Density-matrix bounds for cyclic CH₂OS as the C–O bond stretches, (6e, 6o)

The model geometry is Cs, with these bond lengths in Å: C–O 1.38; C–S 1.78; S–O 1.75; each C–H 1.09. Angle: H1–C–O 116°. Dihedral: H1–C–O–S −109°. From there C–O is set to r = 1.3, 1.38, 1.5, 1.7, 1.8, 2 and 2.1 Å, with the other exactly given coordinates fixed. At each point H is the Coulomb Hamiltonian of 6 electrons in the 6 natural orbitals of a ¹A′ CASSCF/def2-SVP solution, with 13 inner orbitals (10 a′, 3 a″) kept full. This finite model is defined by its integrals in double precision, and its lower bounds say nothing about the continuum.

Orbitals at 1.38 Å (Cs labels; main atomic weights):
1 (a′): σ(C–H); H 1s 41%, C 2s 36%
2 (a″): σ(C–H); C 2p 55%, H 1s 44%
3 (a′): σ(C–O); O 2p 60%, C 2p 34%
4 (a′): σ*(C–O); C 2p 34%, O 2p 27%, C 2s 23%
5 (a′): σ*(C–H); H 1s 49%, C 2p 25%
6 (a″): σ*(C–H); H 1s 53%, C 2p 37%

E(r) is H's lowest singlet eigenvalue, in millihartree (mEh) from −511.117 hartree. The correlation energy will mean its depth below the restricted Hartree–Fock solution of H that is reached from Φ, the closed-shell determinant of these orbitals with most weight in that state. How do the lower bounds hold up along this path, and do MP2 or coupled cluster fall below them?

Energy bounds are rounded outwards (lower ones down, upper ones up), and MP2, CCSD and CCSD(T) energies towards E. The bounds' gaps, and the percentages that follow, come from the printed numbers.

⟨H⟩ is linear in the one- and two-electron density matrices (the moments), so its minimum under conditions that every state obeys is a lower bound, here certified in interval arithmetic. The minimizing moments are called the optimum. With annihilators a, occupations n = a†a and their total N, ⟨B†B⟩ ≥ 0 for any linear combination B of monomials aa (D), a†a† (Q) or a†a (G). For aaa (T1) or a†aa (T2), the three-electron terms cancel in ⟨B†B + BB†⟩ ≥ 0. The moments are spin-invariant, and obey the sum rules ⟨X(N − 6)⟩ = ⟨XS_z⟩ = 0 for X = 1 or a†a.

Full CI gives the trial state Ψ (¹A′), which is numerically exact, so the gaps below are the lower bounds' own slack.
r | natural occupations | weight of Φ | correlation energy | E ≤
1.3 Å | 1.98 1.98 1.98 0.02 0.02 0.02 | 0.97 | 57.4 | −55.994
1.38 Å | 1.98 1.98 1.98 0.02 0.02 0.02 | 0.97 | 61.0 | −61.206
1.5 Å | 1.98 1.98 1.96 0.04 0.02 0.02 | 0.96 | 67.3 | −55.880
1.7 Å | 1.98 1.98 1.92 0.08 0.02 0.02 | 0.94 | 80.2 | −33.972
1.8 Å | 1.98 1.98 1.89 0.11 0.02 0.02 | 0.93 | 88.0 | −22.398
2 Å | 1.98 1.98 1.79 0.21 0.02 0.02 | 0.88 | 107 | −3.067
2.1 Å | 1.98 1.98 1.73 0.27 0.02 0.02 | 0.85 | 118 | 4.219

Lower bounds, with each gap as a share of the correlation energy:
r | DQ | DQG | DQG+T1 | DQG+T1+T2
1.3 Å | −182.7 (221%) | −59.71 (6.5%) | −56.477 (0.84%) | −56.039 (0.078%)
1.38 Å | −196.6 (222%) | −65.25 (6.6%) | −61.754 (0.90%) | −61.259 (0.087%)
1.5 Å | −200.3 (215%) | −60.35 (6.6%) | −56.539 (0.98%) | −55.946 (0.098%)
1.7 Å | −181.5 (184%) | −39.05 (6.3%) | −34.825 (1.1%) | −34.056 (0.10%)
1.8 Å | −166.9 (164%) | −27.73 (6.1%) | −23.317 (1.0%) | −22.487 (0.10%)
2 Å | −142.0 (130%) | −8.81 (5.4%) | −3.991 (0.86%) | −3.156 (0.083%)
2.1 Å | −133.1 (116%) | −1.69 (5.0%) | 3.319 (0.76%) | 4.133 (0.073%)
mean seconds | 0.04 | 0.07 | 0.1 | 0.7

Next is the DQG optimum, uncertified. An eigenvalue is the least value of a condition's mean square over B with coefficients of norm 1 (– if above −10⁻⁵).
r | DQG gap | largest difference from Ψ's occupations | T1 eigenvalue | T2 eigenvalue | gap closed by T1
1.3 Å | 3.716 | 0.0024 | −0.0025 | −0.0036 | 87%
1.38 Å | 4.044 | 0.0025 | −0.0027 | −0.0041 | 86%
1.5 Å | 4.47 | 0.0026 | −0.0032 | −0.0049 | 85%
1.7 Å | 5.078 | 0.0031 | −0.0041 | −0.0063 | 83%
1.8 Å | 5.332 | 0.0035 | −0.0045 | −0.0068 | 83%
2 Å | 5.743 | 0.0042 | −0.0049 | −0.0071 | 84%
2.1 Å | 5.909 | 0.0046 | −0.0050 | −0.0073 | 85%

At 1.38 Å, Ψ has the leading weights |222000⟩ 0.970, |220200⟩ 0.0087, |112011⟩ 0.0057 (digits are occupations of that point's natural orbitals, in order). The DQG optimum violates T2, for example on orbitals 1, 2 [σ(C–H)], 3 [σ(C–O)] and 5 [σ*(C–H)]. Take B₁ = a†₂↓a₅↑a₃↑, B₂ = a†₁↓a₅↑a₂↑ and B₃ = a†₂↓a₅↑a₁↑ (braces are anticommutators).
rounded mean of | Ψ | DQG
{B₁†, B₁} = (1−n₂↓)n₃↑n₅↑ + n₂↓(1−n₃↑)(1−n₅↑) = n₂↓ − n₂↓n₃↑ − n₂↓n₅↑ + n₃↑n₅↑ | 0.0132 | 0.0112
{B₂†, B₂} = (1−n₁↓)n₂↑n₅↑ + n₁↓(1−n₂↑)(1−n₅↑) | 0.0078 | 0.0092
{B₃†, B₃} = n₁↑(1−n₂↓)n₅↑ + (1−n₁↑)n₂↓(1−n₅↑) | 0.0033 | 0.0026
{B₁†, B₂} = [n₅↑ + (1−n₅↑)]a†₁↓a†₃↑a₂↓a₂↑ = a†₁↓a†₃↑a₂↓a₂↑ | 0.0007 | −0.0004
{B₁†, B₃} = [(1−n₂↓)n₅↑ − n₂↓(1−n₅↑)]a†₃↑a₁↑ = −(n₂↓ − n₅↑)a†₃↑a₁↑ | 0.0031 | 0.0047
{B₂†, B₃} = −[n₅↑ + (1−n₅↑)]a†₂↑a†₂↓a₁↓a₁↑ = −a†₂↑a†₂↓a₁↓a₁↑ | −0.0037 | −0.0048
For B = B₁ − B₂ − 2B₃, the last column gives ⟨B†B + BB†⟩ = 0.0112 + 0.0092 + 4×0.0026 + 2×0.0004 − 4×0.0047 − 4×0.0048 = −0.0064, against 0.0056 in Ψ. Alone, this 3×3 block gives E ≥ −65.13, closing 3.0% of the gap.

That optimum also violates T1, for example on orbitals 1, 2 [σ(C–H)] and 6 [σ*(C–H)]. Take B₁ = a₆↑a₁↓a₁↑ and B₂ = a₆↑a₂↓a₂↑.
rounded mean of | Ψ | DQG
{B₁†, B₁} = n₁↑n₁↓n₆↑ + (1−n₁↑)(1−n₁↓)(1−n₆↑) = 1 − n₁↑ − n₁↓ − n₆↑ + n₁↑n₁↓ + n₁↑n₆↑ + n₁↓n₆↑ | 0.0077 | 0.0091
{B₂†, B₂} = n₂↑n₂↓n₆↑ + (1−n₂↑)(1−n₂↓)(1−n₆↑) | 0.0024 | 0.0014
{B₁†, B₂} = [n₆↑ + (1−n₆↑)]a†₁↑a†₁↓a₂↓a₂↑ = a†₁↑a†₁↓a₂↓a₂↑ | 0.0037 | 0.0048
In the last column the cross term's size exceeds the Cauchy–Schwarz limit √(0.0091×0.0014) = 0.0036. For B = B₁ − 2B₂, ⟨B†B + BB†⟩ = 0.0091 + 4×0.0014 − 4×0.0048 = −0.0045, against 0.0025 in Ψ. Alone, this 2×2 block gives E ≥ −65.20, closing 1.2% of the gap.

At 2.1 Å, where the DQG gap is largest in mEh, Ψ has the leading weights |222000⟩ 0.850, |220200⟩ 0.129, |112011⟩ 0.0064. The DQG optimum violates T2, for example on orbitals 1 [σ(C–H)], 3 [σ(C–O)], 4 [σ*(C–O)] and 5 [σ*(C–H)]. Take B₁ = a†₁↓a₃↓a₃↑ and B₂ = a†₅↑a₄↑a₃↑.
rounded mean of | Ψ | DQG
{B₁†, B₁} = (1−n₁↓)n₃↑n₃↓ + n₁↓(1−n₃↑)(1−n₃↓) = n₁↓ − n₁↓n₃↑ − n₁↓n₃↓ + n₃↑n₃↓ | 0.1368 | 0.1371
{B₂†, B₂} = n₃↑n₄↑(1−n₅↑) + (1−n₃↑)(1−n₄↑)n₅↑ | 0.0017 | 0.0006
{B₁†, B₂} = [n₃↑ + (1−n₃↑)]a†₃↓a†₅↑a₄↑a₁↓ = a†₃↓a†₅↑a₄↑a₁↓ | −0.0099 | −0.0185
In the last column the cross term's size exceeds the Cauchy–Schwarz limit √(0.1371×0.0006) = 0.0091. For B = B₁ + 5B₂, ⟨B†B + BB†⟩ = 0.1371 + 25×0.0006 − 10×0.0185 = −0.0329, against 0.0803 in Ψ. Alone, this 2×2 block gives E ≥ −1.47, closing 3.7% of the gap.

That optimum also violates T1, for example on orbitals 1 [σ(C–H)], 3 [σ(C–O)], 4 [σ*(C–O)] and 5 [σ*(C–H)]. Take B₁ = a₅↑a₃↓a₃↑ and B₂ = a₄↑a₃↑a₁↓.
rounded mean of | Ψ | DQG
{B₁†, B₁} = n₃↑n₃↓n₅↑ + (1−n₃↑)(1−n₃↓)(1−n₅↑) = 1 − n₃↑ − n₃↓ − n₅↑ + n₃↑n₃↓ + n₃↑n₅↑ + n₃↓n₅↑ | 0.1374 | 0.1371
{B₂†, B₂} = n₁↓n₃↑n₄↑ + (1−n₁↓)(1−n₃↑)(1−n₄↑) | 0.0014 | 0.0007
{B₁†, B₂} = −[n₃↑ + (1−n₃↑)]a†₃↓a†₅↑a₄↑a₁↓ = −a†₃↓a†₅↑a₄↑a₁↓ | 0.0099 | 0.0185
In the last column the cross term's size exceeds the Cauchy–Schwarz limit √(0.1371×0.0007) = 0.0098. For B = B₁ − 5B₂, ⟨B†B + BB†⟩ = 0.1371 + 25×0.0007 − 10×0.0185 = −0.0304, against 0.0734 in Ψ. Alone, this 2×2 block gives E ≥ −1.48, closing 3.6% of the gap.

MP2, CCSD (iterated from the CISD amplitudes) and CCSD(T) are floating-point values for the same H, on the restricted Hartree–Fock solution that Φ relaxes to.
r | HOMO–LUMO gap (hartree) | MP2 | CCSD | CCSD(T)
1.3 Å | 1.26 | −40.5 | −55.855 | −55.948
1.38 Å | 1.24 | −44.3 | −61.032 | −61.150
1.5 Å | 1.10 | −36.5 | −55.64 | −55.806
1.7 Å | 0.82 | −8.4 | −33.56 | −33.864
1.8 Å | 0.71 | 7.2 | −21.90 | −22.282
2 Å | 0.55 | 36.7 | −2.43 | −2.984
2.1 Å | 0.49 | 49.8 | 4.89 | 4.250
All the values shown lie above the upper bounds, and so above E.

One point's lower bound and another's upper bound enclose E(2.1 Å) − E(1.38 Å), which the trial energies put at 65.425.
conditions | at least | at most | width over that
DQG | −1.69 − (−61.206) = 59.516 | 4.219 − (−65.25) = 69.469 | 15%
DQG+T1 | 3.319 − (−61.206) = 64.525 | 4.219 − (−61.754) = 65.973 | 2.2%
DQG+T1+T2 | 4.133 − (−61.206) = 65.339 | 4.219 − (−61.259) = 65.478 | 0.21%
DQG proves that 1.38 Å is the lowest of these points in this orbital space, whereas DQ cannot rule out 1.3 Å, 1.5 Å, 1.7 Å, 1.8 Å, 2 Å or 2.1 Å.